The anatomy of a DQG certificate for thioacetone (C₃H₆S) with C2–S at 1.9 Å, (10e, 9o)

The model geometry is C2v, with these bond lengths in Å: C1–C2, C2–C3 1.49; C2–S 1.62; C1–H1, C1–H3, C3–H5, C3–H6 1.09; C1–H2, C3–H4 1.09. Angles: C3–C2–C1 117°, H2–C1–C2 111°, H1–C1–C2 110°. Dihedrals: H1–C1–C2–C3 −59°, C3–C2–C1–H2 180°, S–C2–C1–H2 0°. From there C2–S is set to 1.9 Å, the pieces moving rigidly. H is the Coulomb Hamiltonian of 10 electrons in the 9 natural orbitals of a ¹A₁ CASSCF/6-31G solution, with 15 inner orbitals (7 a₁, 1 a₂, 2 b₁, 5 b₂) kept full. This finite model is defined by its integrals in double precision, and its lower bounds say nothing about the continuum.

Orbitals (C2v labels; main atomic weights):
1 (a₁): S 3s
2 (a₁): σ(C–C); C1/C3 2p 43%, C2 2s 40%
3 (b₂): σ(C–C); C2 2p 49%, C1/C3 2p 43%
4 (a₁): σ(C2–S); S 3p 51%, C2 2p 35%
5 (b₁): π(C2–S); S 3p 64%, C2 2p 34%
6 (b₁): π*(C2–S); C2 2p 60%, S 3p 34%
7 (a₁): σ*(C2–S); S 3p 46%, C2 2p 28%
8 (a₁): σ*(C–C); C1/C3 2p 37%, C2 2s 28%, C2 2p 19%
9 (b₂): σ*(C–C); C2 2p 44%, C1/C3 2p 35%

The determinant Φ with occupations |222220000⟩ lies at −514.4819 hartree. E is H's lowest singlet eigenvalue, in millihartree (mEh) from there, and −E will be called the correlation energy. Which spin and symmetry blocks of the D, Q and G conditions carry the lower bound, and which squares hold its slack?

Energy bounds are rounded outwards (lower ones down, upper ones up). The gaps and percentages that follow come from the printed numbers, except the channels' shares in Φ and Ψ, which are rounded to add up to 100%.

⟨H⟩ is linear in the one- and two-electron density matrices (the moments), so its minimum under conditions that every state obeys is a lower bound, here certified in interval arithmetic. The minimizing moments are called the optimum. With annihilators a, occupations n = a†a and their total N, ⟨B†B⟩ ≥ 0 for any linear combination B of monomials aa (D), a†a† (Q) or a†a (G). For aaa (T1) or a†aa (T2), the three-electron terms cancel in ⟨B†B + BB†⟩ ≥ 0. T2′ is ⟨B†B + CC†⟩ ≥ 0, where C is of type a†aa and B adds single annihilators to it. The moments are spin-invariant, and obey the sum rules ⟨X(N − 10)⟩ = ⟨XS_z⟩ = 0 for X = 1 or a†a. So the 10 electrons form 15 singlet and 30 triplet pairs, and the 8 holes 10 and 18. The singlet operators are P(p,q) = (a_p↑a_q↓ + a_q↑a_p↓)/√2, P(p,p) = a_p↑a_p↓ and C(p,q) = (a†_p↑a_q↑ + a†_p↓a_q↓)/√2, and the triplets are represented by R(p,q) = a_p↑a_q↑ and M(p,q) = a†_p↑a_q↓. Each condition thus splits into a singlet and a triplet channel, which are matrices with a row for each operator.

Full CI (1,436 ¹A₁ functions) gives a state Ψ with the leading weights |222220000⟩ 0.890, |222202000⟩ 0.047, |222111100⟩ 0.022, |222020200⟩ 0.010, |211220011⟩ 0.0049, |220220002⟩ 0.0034 and occupations 1.998, 1.980, 1.978, 1.945, 1.869, 0.134, 0.057, 0.019, 0.019. Ψ proves E ≤ −127.998 and is numerically exact, so a lower bound's gap to that is its own slack. DQG gives E ≥ −148.7 in 0.6 s, a gap of 20.702 mEh, or 16% of the correlation energy.

The multipliers found write H − L = Σ w B†B, with L the bound and w ≥ 0 in mEh, up to the sum rules and the spin average. So in Φ the squares add up to −L = 148.7 mEh. These are the largest, with the leading terms of each normalized B (all such details are uncertified).
block | terms of B that annihilate Φ | its other terms | w | ⟨B†B⟩ in Φ | product
G singlet A₁ | 0.49 C(4,7) + 0.41 C(2,8) − 0.40 C(3,9) + … | −0.21 C(2,2) + 0.20 C(1,1) − 0.18 C(3,3) + 0.17 C(6,5) + 0.13 C(7,4) + … | 1311 | 0.059 | 77.3
G triplet A₁ | 0.47 M(3,9) − 0.41 M(2,8) − 0.39 M(1,1) + … | 0.07 M(6,5) − 0.06 M(9,3) + 0.05 M(7,4) + 0.04 M(8,2) − 0.02 M(8,4) + … | 661 | 0.013 | 8.59
G singlet A₁ | 0.54 C(3,9) − 0.41 C(2,8) − 0.33 C(8,8) + … | −0.24 C(2,2) − 0.23 C(3,3) + 0.21 C(4,4) + 0.15 C(1,1) + 0.11 C(5,5) + … | 877 | 0.0093 | 8.16
G singlet A₁ | 0.55 C(4,7) − 0.40 C(2,8) + 0.38 C(1,4) + … | 0.21 C(2,2) − 0.20 C(4,4) − 0.11 C(1,1) + 0.10 C(3,3) + 0.09 C(6,5) + … | 497 | 0.013 | 6.46
That is 68% of the sum.

In Ψ they add up to the gap, and the bound would be exact if every B annihilated Ψ. These are the largest there.
block | terms of B that annihilate Φ | its other terms | w | ⟨B†B⟩ in Ψ | product
G singlet B₁ | 0.56 C(2,6) − 0.41 C(2,5) + 0.35 C(4,6) + … | 0.07 C(6,2) + 0.04 C(8,5) + 0.03 C(7,5) + 0.02 C(6,4) | 323 | 0.0051 | 1.65
G singlet A₁ | 0.49 C(4,7) + 0.41 C(2,8) − 0.40 C(3,9) + … | −0.21 C(2,2) + 0.20 C(1,1) − 0.18 C(3,3) + 0.17 C(6,5) + 0.13 C(7,4) + … | 1311 | 0.0011 | 1.44
G singlet A₁ | 0.54 C(3,9) − 0.41 C(2,8) − 0.33 C(8,8) + … | −0.24 C(2,2) − 0.23 C(3,3) + 0.21 C(4,4) + 0.15 C(1,1) + 0.11 C(5,5) + … | 877 | 0.0014 | 1.23
G singlet A₁ | 0.55 C(4,7) − 0.40 C(2,8) + 0.38 C(1,4) + … | 0.21 C(2,2) − 0.20 C(4,4) − 0.11 C(1,1) + 0.10 C(3,3) + 0.09 C(6,5) + … | 497 | 0.0019 | 0.944
That is 25% of the sum.

Each channel's share of those two sums, over all its squares before rounding, and the bound without it:
channel | rows | in Φ | in Ψ | E ≥ without it | factor on the gap
D singlet | 45 | 5% | 6% | −152.1 | ×1.16
D triplet | 36 | < 1% | 4% | −149.9 | ×1.06
Q singlet | 45 | 12% | 12% | −160.9 | ×1.59
Q triplet | 36 | < 1% | 2% | −149.4 | ×1.03
G singlet | 81 | 69% | 57% | −673 | ×26.3
G triplet | 81 | 14% | 19% | −159.4 | ×1.52

Without the G singlet, the optimum violates G, for example on orbitals 4 [σ(C2–S)], 5 [π(C2–S)], 6 [π*(C2–S)] and 7 [σ*(C2–S)]. Take B₁ = a†₆↑a₅↑, B₂ = a†₄↑a₇↑ and B₃ = a†₄↓a₇↓.
rounded mean of | Ψ | optimum
B₁†B₁ = n₅↑(1−n₆↑) = n₅↑ − n₅↑n₆↑ | 0.930 | 0.827
B₂†B₂ = (1−n₄↑)n₇↑ = n₇↑ − n₄↑n₇↑ | 0.025 | 0.157
B₃†B₃ = (1−n₄↓)n₇↓ = n₇↓ − n₄↓n₇↓ | 0.025 | 0.157
B₁†B₂ = a†₅↑a₆↑a†₄↑a₇↑ = −a†₄↑a†₅↑a₇↑a₆↑ | −0.051 | −0.353
B₁†B₃ = a†₅↑a₆↑a†₄↓a₇↓ = −a†₄↓a†₅↑a₇↓a₆↑ | −0.086 | −0.353
B₂†B₃ = a†₇↑a₄↑a†₄↓a₇↓ = −a†₄↓a†₇↑a₇↓a₄↑ | 0.011 | 0.001
For B = B₁ + B₂ + B₃, the last column gives ⟨B†B⟩ = 0.827 + 0.157 + 0.157 − 2×0.353 − 2×0.353 + 2×0.001 = −0.269, against 0.728 in Ψ.

Without the Q singlet, the optimum violates Q, for example on orbitals 1 [S 3s], 5 [π(C2–S)] and 6 [π*(C2–S)]. Take B₁ = a†₆↑a†₆↓, B₂ = a†₅↑a†₅↓ and B₃ = a†₁↑a†₁↓.
rounded mean of | Ψ | optimum
B₁†B₁ = (1−n₆↑)(1−n₆↓) = 1 − n₆↑ − n₆↓ + n₆↑n₆↓ | 0.919 | 0.903
B₂†B₂ = (1−n₅↑)(1−n₅↓) = 1 − n₅↑ − n₅↓ + n₅↑n₅↓ | 0.051 | 0.066
B₃†B₃ = (1−n₁↑)(1−n₁↓) = 1 − n₁↑ − n₁↓ + n₁↑n₁↓ | 0.001 | 0.004
B₁†B₂ = a₆↓a₆↑a†₅↑a†₅↓ = a†₅↑a†₅↓a₆↓a₆↑ | −0.212 | −0.232
B₁†B₃ = a₆↓a₆↑a†₁↑a†₁↓ = a†₁↑a†₁↓a₆↓a₆↑ | −0.015 | −0.060
B₂†B₃ = a₅↓a₅↑a†₁↑a†₁↓ = a†₁↑a†₁↓a₅↓a₅↑ | 0.004 | −0.016
For B = B₁ + 3B₂ + 3B₃, the last column gives ⟨B†B⟩ = 0.903 + 9×0.066 + 9×0.004 − 6×0.232 − 6×0.060 − 18×0.016 = −0.507, against 0.097 in Ψ.

Without the G triplet, the optimum violates G, for example on orbitals 2 [σ(C–C)] and 9 [σ*(C–C)]. Take B₁ = a†₉↑a₉↓ and B₂ = a†₂↑a₂↓.
rounded mean of | Ψ | optimum
B₁†B₁ = (1−n₉↑)n₉↓ = n₉↓ − n₉↑n₉↓ | 0.0052 | 0.0013
B₂†B₂ = (1−n₂↑)n₂↓ = n₂↓ − n₂↑n₂↓ | 0.0057 | 0.0003
B₁†B₂ = a†₉↓a₉↑a†₂↑a₂↓ = a†₂↑a†₉↓a₉↑a₂↓ | 0.0008 | 0.0031
In the last column the cross term's size exceeds the Cauchy–Schwarz limit √(0.0013×0.0003) = 0.0006. For B = B₁ − B₂, ⟨B†B⟩ = 0.0013 + 0.0003 − 2×0.0031 = −0.0046, against 0.0093 in Ψ.

Without the D singlet, the optimum violates D, for example on orbitals 4 [σ(C2–S)], 7 [σ*(C2–S)] and 9 [σ*(C–C)]. Take B₁ = a₄↓a₄↑, B₂ = a₇↓a₇↑ and B₃ = a₉↓a₉↑.
rounded mean of | Ψ | optimum
B₁†B₁ = n₄↑n₄↓ | 0.958 | 0.956
B₂†B₂ = n₇↑n₇↓ | 0.014 | 0.015
B₃†B₃ = n₉↑n₉↓ | 0.004 | 0.005
B₁†B₂ = a†₄↑a†₄↓a₇↓a₇↑ | −0.106 | −0.121
B₁†B₃ = a†₄↑a†₄↓a₉↓a₉↑ | −0.009 | −0.057
B₂†B₃ = a†₇↑a†₇↓a₉↓a₉↑ | 0.002 | −0.002
For B = B₁ + 4B₂ + 4B₃, the last column gives ⟨B†B⟩ = 0.956 + 16×0.015 + 16×0.005 − 8×0.121 − 8×0.057 − 32×0.002 = −0.212, against 0.390 in Ψ.

Without the D triplet, the optimum violates D, for example on orbitals 3 [σ(C–C)] and 9 [σ*(C–C)]. For B = a₉↑a₃↑, B†B = n₃↑n₉↑ has the mean 0.0020 in Ψ, but −0.0009 in that optimum.

Dropping a single symmetry block of G gives these lower bounds, and factors on the gap.
symmetry | rows | singlet | triplet
A₁ | 33 | −672 (×26.3) | −158.8 (×1.49)
A₂ | 8 | −148.9 (×1.01) | −148.7 (×1.00)
B₁ | 20 | −154.6 (×1.28) | −148.8 (×1.00)
B₂ | 20 | −156.5 (×1.38) | −149.9 (×1.06)

Adding three-index channels to DQG, one at a time:
added | rows | E ≥ | gap closed | seconds
T1 doublet | 240 | −135.77 | 62% | 1.5
T1 quartet | 84 | −145.62 | 15% | 0.9
T2′ doublet | 738 | −128.894 | 96% | 7.4
T2′ quartet | 324 | −136.51 | 59% | 1.8
all four | 1386 | −128.894 | 96% | 9.7